Certified correlations of a spin-½ Heisenberg strip with three sites, two squares and one hexagon per cell

Each cell n ∈ ℤ has spins aₙ, bₙ and cₙ of length ½ (ħ = 1), and

H = Σₙ [1.5 aₙ·bₙ − aₙ·cₙ − cₙ·aₙ₊₂ − aₙ·bₙ₊₁ − bₙ·aₙ₊₁].

Bound the mean of O = aₙ·cₙ, averaged over n, in every ground state, and then other correlations.

Bounds, including those on probabilities, are rounded outwards (lower ones down, upper ones up). Widths and probabilities come from the printed bounds.

The spectrum of O runs from −0.75 to 0.25. A matrix-product state of bond dimension χ = 48 has energy at most U = −1.6309 per cell. A ground state of H is a trial state for H + tΣₙO, so if that operator's energy is at least L(t), then t⟨O⟩ ≥ L(t) − U.

For t = 1, that operator is the sum of the translates of

K = 0.375 a₂·b₂ + 1.125 a₃·b₃ − c₁·a₃ − a₂·b₃ − b₂·a₃.

The cluster also holds c₂, which this operator leaves free but the sectors count. The sectors of K begin at −1.528 for total spin 0, −1.528 for 1, −1.146 for 2 and −0.375 for 3. So ⟨O⟩ ≥ (−1.528 + 1.6309)/1 ≥ 0.102.

Averaged over translations, any state's density matrix on the consecutive sites b₁, c₁, a₂, b₂, c₂, a₃, b₃, c₃, a₄, b₄, c₄ (written b₁…c₄) has equal marginals on its first and last eight spins. Minimizing the energy over all such matrices, at round values of t picked with hindsight from the optimization below, gives:

t | L(t) | ⟨O⟩
−10 | −4.102 | ≤ 0.248
−5 | −2.864 | ≤ 0.247
−2 | −2.132 | ≤ 0.251
0.5 | −1.554 | ≥ 0.153
1 | −1.455 | ≥ 0.175
2 | −1.584 | ≥ 0.023

With t optimized for each side, and shown rounded, the interval closes as follows. Each row rests on separate certificates, which are not printed. At infinite t, H drops out, which leaves a bound on O alone, such as an end of its spectrum. Widths are fractions of the operator's spectral range.

best cluster tried of each length, by L(0) | L(0) | best t (lower, upper) | ⟨O⟩ | width | time
c₁…b₃ | −1.746 | 1.169, −∞ | 0.116 to 0.25 | 13% | 0.06 s
c₁…c₃ | −1.705 | 1.1, −47 | 0.122 to 0.25 | 13% | 0.07 s
c₁…a₄ | −1.684 | 0.97, −33 | 0.143 to 0.25 | 11% | 0.1 s
c₁…b₄ | −1.674 | 1.08, −10 | 0.166 to 0.249 | 8.3% | 0.2 s
b₁…b₄ | −1.667 | 1.05, −7.6 | 0.175 to 0.249 | 7.4% | 0.5 s
b₁…c₄ | −1.663 | 1.03, −5.3 | 0.176 to 0.247 | 7.1% | 2 s

Without any U, b₁…c₄ allows −0.75 to 0.25; with U = −1.37499 (χ = 1), −0.040 to 0.25; with U = −1.582 (χ = 2), 0.132 to 0.25; with U = −1.614 (χ = 4), 0.160 to 0.249; with U = −1.6261 (χ = 8), 0.171 to 0.248.

The same method bounds other means. The last two columns, from the density matrix that gives L(0) and from the trial state, are uncertified.

operator | spectral range | proved on b₁…c₄ | width | at L(0) | trial state
aₙ·bₙ | 1 | −0.616 to −0.450 | 17% | −0.538 | −0.539
aₙ·cₙ | 1 | 0.176 to 0.247 | 7.1% | 0.224 | 0.216
aₙ·bₙ₊₁ | 1 | 0.156 to 0.236 | 8.0% | 0.204 | 0.196
bₙ·cₙ | 1 | −0.387 to −0.172 | 22% | −0.282 | −0.261
cₙ·aₙ₊₁ | 1 | −0.368 to −0.181 | 19% | −0.277 | −0.251
cₙ·bₙ₊₁ | 1 | 0.169 to 0.246 | 7.7% | 0.223 | 0.213
aₙ·aₙ₊₁ | 1 | −0.314 to −0.175 | 14% | −0.248 | −0.230
bₙ·bₙ₊₁ | 1 | −0.319 to −0.156 | 16% | −0.243 | −0.233
cₙ·cₙ₊₁ | 1 | −0.443 to −0.217 | 23% | −0.388 | −0.315

These averages over n have consequences. The spins aₙ and bₙ are entangled for at least some n, as −0.45 < −0.25, the limit for separable states, and form a singlet with mean probability 70.0 to 86.6%.